A moment hierarchy for Fe₁₄ as a gyroelongated hexagonal bipyramid

All 14 sites are Fe³⁺ (s = 5/2). H = Σ J Sᵢ·Sⱼ over 36 bonds (model values, cm⁻¹):
J = 50 on 1–7, 1–8, 2–8, 2–9, 3–9, 3–10, 4–10, 4–11, 5–11, 5–12, 6–7, 6–12
J = 40 on the path 1–2–…–6, the path 7–8–…–12, 1–6, 1–13, 2–13, 3–13, 4–13, 5–13, 6–13, 7–12, 7–14, 8–14, 9–14, 10–14, 11–14, 12–14
It has 7.8×10¹⁰ states and 24 site symmetries. Enclose its ground-state energy E₀.

Bounds are rounded outwards (lower ones down, upper ones up). Gaps and percentages come from the printed bounds.

Luttinger–Tisza. As a matrix, J + diag(μ) ⪰ 0 for μ = 90.1 on {1…12} and 137.2 on {13,14}. Then H + ½Σ μSᵢ² is a sum of squares, and E₀ ≥ −½Σ μ s(s+1) = −½(12×90.1×8.75 + 2×137.2×8.75) ≥ −5930.8. With s² instead, unentangled states have ⟨H⟩ ≥ −4236.3.

Or split H into solvable pieces and their symmetry images, and add up the minima. S(A) sums the spins on the sites A:
  10 S₁₃·S(1…6) ≥ −10×(5/2)×(15 + 1) = −400; likewise S₁₄·S(7…12)
  12.5 S(1,2,8)² ≥ 12.5×(1/2)×(3/2) = 9.375 [12 images]
  7.5 S(1,2,13)² ≥ 7.5×(1/2)×(3/2) = 5.625 [12 images]
Pairs in several pieces get their full J: 25 + 15 = 40 on 1–2; 2×25 = 50 on 1–7; 2×15 + 10 = 40 on 1–13 (and pairs equivalent by symmetry). Subtract the squares' s(s+1) terms, 720×8.75 = 6300. So E₀ ≥ −2×400 + 12×9.375 + 12×5.625 − 6300 = −6920.

Matrix-product states of spin 0 keeping 10, 30, 100 and 300 multiplets (39 s) certify E₀ ≤ −4601.6, −4772.1, −4879.4 and −4897.9. From below, minimize ⟨H⟩ over moments that obey ⟨O†O⟩ ≥ 0 for O in a growing span of operators, and two commutator conditions that any ground state meets. Quadratics are Sᵢ·Sⱼ, Sᵢ×Sⱼ and the symmetric traceless tensors SᵢᵃSⱼᵇ (also with i = j). Gaps are relative to the best trial energy, −4897.9:
  the identity and the 14 spins, which is Luttinger–Tisza with the best μ (9 moments, <0.1 s): E₀ ≥ −5925.1, gap 21%
  + quadratics on the 36 bonds (121 moments, 0.1 s): E₀ ≥ −5105.3, gap 4.2%
  + quadratics on 78 pairs within distance 2 (230 moments, 0.3 s): E₀ ≥ −5067.2, gap 3.5%
  + quadratics on all 91 pairs (231 moments, 0.3 s): E₀ ≥ −5064.7, gap 3.4%
  + ⟨[H, Sᵢ·Sⱼ×Sₖ]⟩ = 0 (231 moments, 0.2 s): E₀ ≥ −5060.2, gap 3.3%
  + ⟨[O†, [H, O]]⟩ ≥ 0 (231 moments, 1 s): E₀ ≥ −5030.9, gap 2.7%
  + Sᵢ(Sⱼ·Sₖ) and Sᵢ·Sⱼ×Sₖ on connected sites (2557 moments, 21 s): E₀ ≥ −4966.0, gap 1.4%
So −354.72 ≤ E₀/14 ≤ −349.85. Entanglement gains at least −4236.3 + 4897.9 = 661.6 cm⁻¹, and the enclosure's width, 68.1, is 10% of that.

The quadratics gain 860.4 in reaching −5064.7. That bound falls to −5163.4 (11% of the gain lost) without Sᵢ·Sⱼ, falls to −5802.7 (86% of the gain lost) without Sᵢ×Sⱼ and falls to −5067.2 (under 1% of the gain lost) without the tensors.

Uncertified mean ⟨Sᵢ·Sⱼ⟩ in the last relaxation (trial state in brackets), for 90 of the 91 pairs:
  distance 1: −0.18 (0.10) on 12 pairs like 1–2, −4.89 (−4.99) on 12 pairs like 1–7, −4.05 (−4.06) on 12 pairs like 1–13
  distance 2: 0.56 (0.41) on 12 pairs like 1–3, 5.14 (5.31) on 6 pairs like 1–4, 1.59 (1.46) on 12 pairs like 1–9, 3.60 (3.60) on 12 pairs like 1–14
  distance 3: −3.80 (−3.78) on 12 pairs like 1–10
The pieces' gap of 41% arises as the trial state's unrounded correlations give 10 S₁₃·S(1…6) ≈ −244 against −400, 12.5 S(1,2,8)² ≈ 81 against 9.375 and 7.5 S(1,2,13)² ≈ 76 against 5.625.

With ⟨H⟩ at most the trial energy, quadratics and commutators certify that in any ground state ⟨Sᵢ·Sⱼ⟩, averaged over the 12 pairs like 1–2, is in [−3.07, 2.7], which leaves its sign open. Likewise S(S+1) ≤ 12.5, so the total spin is at most 3.